Stretching zero-point energy of isocyanamide

Consider the 4 bonds of isocyanamide (SMILES [C-]#[N+]N), leaving out all other motion: 1 is N–N (1.345 Å, a = 2.17 Å⁻¹); 2 is C–N (1.177 Å, a = 2.21 Å⁻¹); 3 and 4 are N–H (1.021 Å, a = 2.17 Å⁻¹). With Δrᵢ a bond's extension and aᵢ its Morse parameter, let xᵢ = aᵢΔrᵢ ∈ ℝ, pᵢ = −i∂/∂xᵢ and yᵢ = 1 − exp(−xᵢ). Wilson's kinetic matrix and B3LYP/def2-SVP force constants, rounded and without couplings under 0.4%, give symmetric matrices g and f. In cm⁻¹, H = p·gp + y·fy, with

p·gp = 11.34p₁² + 12.74p₂² + 84.43(p₃² + p₄²) − 11.51p₁p₂ − 3.881(p₁p₃ + p₁p₄) − 3.79p₃p₄,
y·fy = 39390y₁² + 90050y₂² + 37070(y₃² + y₄²) + 1029y₁y₂ + 1472(y₁y₃ + y₁y₄) − 694.3(y₂y₃ + y₂y₄).

Bound its lowest eigenvalue E. All claims are about this model, not about experiment.

Bounds, including any figure marked "at least", are rounded outwards (lower ones down, upper ones up); within lower bounds, ε and d·η/2 are rounded up, and the bonds' energies down, while the full N is shrunk slightly. The percentages below come from the printed numbers.

Uncoupled, each bond would be a Morse oscillator with energy √(gᵢᵢfᵢᵢ) − gᵢᵢ/4, in all 665.508 + 1067.906 + 2·1748.022 = 5229.458. Since |2gᵢⱼpᵢpⱼ| ≤ ε(gᵢᵢpᵢ² + gⱼⱼpⱼ²) for ε = |gᵢⱼ|/√(gᵢᵢgⱼⱼ), and likewise for f, paying for the cross terms leaves the shares (0.395, 0.521, 0.914, 0.914) of the gᵢᵢ and (0.951, 0.977, 0.973, 0.973) of the fᵢᵢ. So E ≥ 408.5 + 762.51 + 2·1649.06 = 4469.13, and with one quantum in bond 1 the next level is at least 5279.43.

Completing a square with any vector field F(x) gives p·gp ≥ div F − F·g⁻¹F. Take F = N(y − η) for a matrix N with diagonal d, so that div F = Σdᵢ(1 − yᵢ), and put η = f⁻¹d/2. What remains is a quadratic form, and

E ≥ tr N − d·η/2 whenever f − Nᵀg⁻¹N ⪰ 0.

For N = diag(400.9, 794.8, 1706.9, 1706.9) that matrix has the pivots 20800, 13100, 1660, 3.97, and E ≥ 4609.5 − 41.88. The choice N = √(gf) makes the matrix vanish. Its trace is half the sum of the harmonic frequencies 1105.6, 2261.6, 3497.2, 3577.7, which before their rounding is at least 5221.06. It has d = (633.05, 1050.93, 1768.54, 1768.54) and η = (0.00707, 0.00598, 0.0238, 0.0238), whose unrounded values give d·η/2 ≤ 47.42. A rounded version that passes the test exactly is N = [633.05, −303.84, −26.42, −26.42; −130.76, 1050.92, −4.33, −4.33; −7.21, −11.38, 1768.52, −20.33; −7.21, −11.38, −20.33, 1768.52], which gives 5173.59.

From above, take the product of exp(−bᵢ(1 − mᵢ)xᵢ + bᵢyᵢ), with b = (58.94, 84.07, 20.95, 20.95) and means ⟨y⟩ = m = (0.00752, 0.00609, 0.0238, 0.0238). Its energy is 2590.65 (kinetic) + 2591.28 (variances) + 47.94 (m·fm). Ritz's method multiplies it by polynomials in y. Each distance below is to the best opposite bound, 5173.761 or 5173.800, relative to the anharmonic correction 47.42.

method | bound | distance | time
N diagonal | ≥ 4567.62 | 1280% | 20 ms
N on bonds that meet (12 entries) | ≥ 5167.2 | 14% | 20 ms
N full (16 entries) | ≥ 5173.64 | 0.34% | 6 ms
degree 0 (1 function) | ≤ 5229.9 | 118% | 20 ms
degree 2 (15 functions) | ≤ 5176.2 | 5.1% | 30 ms
degree 4 (70 functions) | ≤ 5173.93 | 0.36% | 30 ms
degree 6 (210 functions) | ≤ 5173.807 | 0.097% | 40 ms
degree 8 (495 functions) | ≤ 5173.800 | 0.082% | 50 ms

Temple's inequality, with the variance 4.063 at degree 8 and the next level's bound 5279.43, gives E ≥ 5173.761. That beats the full N. So 5173.761 ≤ E ≤ 5173.800 for isocyanamide, and the uncoupled value is too high by at least 55.

Forcing some entries of N to zero, and maximizing its trace again, shows what the 4 kinds of pair with the largest |NᵢⱼNⱼᵢ| are worth; the loss is the fall in the lower bound. Couplings are relative to the geometric mean of the diagonal, and the correlation of the y's is the Ritz state's.

pairs | bonds | in g | in f | correlation | loss
(1,2) | N–N, C–N | −0.479 | 0.009 | −0.252 | 410
(3,4) | N–H, N–H | −0.022 | 0 | −0.011 | 39
(1,3) (1,4) | N–N, N–H | −0.063 | 0.019 | −0.038 | 42
(2,3) (2,4) | C–N, N–H | 0 | −0.006 | 0.003 | 6.4

For other masses, recalculate the full N, and the Ritz value at degree 8 with b and m adapted to the new g. A deuteron on bond 3 makes g₃₃ = 45.08 and 4705.93 ≤ E ≤ 4706.10.

Gaps and ratios use the printed bounds unless stated. Intermediate decimals and uncertified values are each rounded from full precision. The final lower bound is from Temple's inequality. The rounded N that is printed proves less.